Three qubits, and one mode with transverse coupling

With Pauli matrices X, Y, Z and an untruncated oscillator a, in units of a's quantum,
H = Z₁ + Z₂ + Z₃ + a†a + 0.6(X₁ + X₂ + X₃)(a + a†).
Bound the ground energy E from below, by sums of squares and by constraints on the ground state's moments.

Bounds are rounded outwards (lower ones down, upper ones up). Gaps and percentages come from the printed numbers, unless stated otherwise.

H is real and commutes with Z₁Z₂Z₃(−1)^(a†a) and permutations of the qubits. A Ritz state with up to 20 quanta gives E ≤ −4.00736, which is S ≈ 1.01 below the uncoupled level at −3.000. Dropping the square A†A with A = 0.6(X₁ + X₂ + X₃) + a leaves −1.08 + Z₁ + Z₂ + Z₃ − 0.72(X₁X₂ + X₁X₃ + X₂X₃), so E ≥ −4.5871, a gap of 0.57 S.

Any other squares A†A may be dropped too, if what remains acts on the qubits alone. Letting A combine a, a† and qubit operators of the same symmetry gives −4.0970, closing 85% of that gap. Further terms in A, the best pair first, with the runners-up in brackets:
(X₁X₂a + X₁X₃a + X₂X₃a) and (X₁X₂a† + X₁X₃a† + X₂X₃a†): −4.0285, 96% closed (in their place, the pair with (Z₁Z₂a + Z₁Z₃a + Z₂Z₃a) would reach about −4.0549 and that with (Y₁Y₂a + Y₁Y₃a + Y₂Y₃a) −4.0700).
Z₁Z₂Z₃a and Z₁Z₂Z₃a†: −4.0229, 97% closed (in their place, the pair with (Y₁Y₂Z₃a + Y₁Z₂Y₃a + Z₁Y₂Y₃a) would reach about −4.0243 and that with (Y₁Y₂a + Y₁Y₃a + Y₂Y₃a) −4.0255).
(X₁X₂Z₃a + X₁Z₂X₃a + Z₁X₂X₃a) and (X₁X₂Z₃a† + X₁Z₂X₃a† + Z₁X₂X₃a†): −4.0138, 99% closed (in their place, the pair with (Z₁a + Z₂a + Z₃a) would reach about −4.0200 and that with (Y₁Y₂a + Y₁Y₃a + Y₂Y₃a) −4.0220).

Pruned and rounded, such a certificate is H = R + Σ Qᵢⱼvᵢ†vⱼ, with Q positive semidefinite and given by its lower triangle:
v = (X₁ + X₂ + X₃, i(Y₁ + Y₂ + Y₃), X₁Z₂ + Z₁X₂ + X₁Z₃ + Z₁X₃ + X₂Z₃ + Z₂X₃, X₁Y₂Y₃ + Y₁X₂Y₃ + Y₁Y₂X₃, a, a†),
Q = [0.394; −0.207, 0.157; 0.026, −0.043, 0.021; 0.011, −0.018, 0.009, 0.004; 0.473, −0.126, −0.045, −0.019, 0.885; 0.127, −0.126, 0.045, 0.019, 0, 0.115].
Expanding reproduces H's terms with oscillators, here up to adjoints and relabelling:
X₁a: 0.473 + 0.127 = 0.6
a†a: 0.885 + 0.115 = 1
iY₁a: 0.126 − 0.126 = 0
X₁Z₂a: −0.045 + 0.045 = 0
X₁Y₂Y₃a: −0.019 + 0.019 = 0
What remains is R = −1.906 + 0.482(Z₁ + Z₂ + Z₃) − 0.658(X₁X₂ + X₁X₃ + X₂X₃) − 0.378(Y₁Y₂ + Y₁Y₃ + Y₂Y₃) − 0.222(Z₁Z₂ + Z₁Z₃ + Z₂Z₃) − 0.14(X₁X₂Z₃ + X₁Z₂X₃ + Z₁X₂X₃), whose lowest eigenvalue gives E ≥ −4.134. This short version closes 78% of the first gap.

Allowing every A that is linear in the oscillator is the same as minimizing ⟨H⟩ over moments of degree 2 with all ⟨A†A⟩ ≥ 0, and gives −4.0132. An eigenstate also has ⟨[H, O]⟩ = 0, which that optimum violates. Of the most violated cases, these four gain most, with shares from unrounded bounds:
[H, X₁X₂a²] = −1.2(X₁a + X₂a) − 1.2X₁X₂X₃a − 2X₁X₂a² + 2i(X₁Y₂a² + Y₁X₂a²) has the mean −0.062. Imposed alone, it closes 3.6% of what is left.
[H, X₁X₂X₃a] = −0.6(X₁X₂ + X₁X₃ + X₂X₃) − X₁X₂X₃a + 2i(X₁X₂Y₃a + X₁Y₂X₃a + Y₁X₂X₃a) has the mean −0.013. Imposed alone, it closes under 1% of what is left.
[H, X₁Y₂Y₃a] = −0.6Y₂Y₃ + 0.6i(X₁Y₂Z₃ + X₁Z₂Y₃) − 2i(X₁X₂Y₃a + X₁Y₂X₃a − Y₁Y₂Y₃a) − X₁Y₂Y₃a + 1.2i(X₁Y₂Z₃a² + X₁Y₂Z₃a†a + X₁Z₂Y₃a² + X₁Z₂Y₃a†a) has the mean 0.011. Imposed alone, it closes under 1% of what is left.
[H, X₁a] = −0.6 − 0.6(X₁X₂ + X₁X₃) − X₁a + 2iY₁a has the mean 0.0056. Imposed alone, it closes under 1% of what is left.
A ground state has ⟨O†[H, O]⟩ ≥ 0 as well, since O cannot lower its energy. One case limits the fourth moment:
O = a²: ⟨1.2(X₁a†²a + X₂a†²a + X₃a†²a) + 2a†²a²⟩ ≤ 0.

In the table O runs over the products whose commutator fits the degree, and ⟨Oᵢ†[H, Oⱼ]⟩ is a positive matrix. A row keeps the bound from a subset of its constraints if that came out higher.
constraints | moments | lower bound | gap/S | time
degree 2: squares | 35 | −4.0132 | 0.0058 | 20 ms
and [H, O] | 35 | −4.0099 | 0.0025 | 20 ms
and O†[H, O] | 35 | −4.0085 | 0.0011 | 0.1 s
degree 4: squares alone | 83 | −4.0132 | 0.0058 | 90 ms
and O†[H, O] for O = a² | 83 | −4.0121 | 0.0047 | 80 ms
and [H, O] | 83 | −4.00821 | 8.4e-4 | 70 ms
and O†[H, O] | 83 | −4.00821* | 8.4e-4 | 2 s
*Proved, but the solver was too inaccurate to tell whether these constraints give more.
Squares of degree 4 alone gain nothing, as their quartic terms cannot cancel. The solver's residuals are bounded with the ground state's ‖aᵏψ‖ ≤ 1.8ᵏ, which follows from taking those powers for O. Maximizing ⟨H⟩ under the last row's constraints gives E ≤ −3.989 with no trial state.

With ⟨H⟩ held below the Ritz bound, the sixth row encloses these moments of the equal mixture of ground states:
moment | first row's optimum (uncertified) | proved
⟨Z₁⟩ | −0.528 | [−0.54, −0.52]
⟨X₁a⟩ | −1.293 | [−1.30, −1.26]
⟨a²⟩ | 2.327 | [2.26, 2.33]
⟨a†a⟩ | 2.227 | [2.14, 2.22]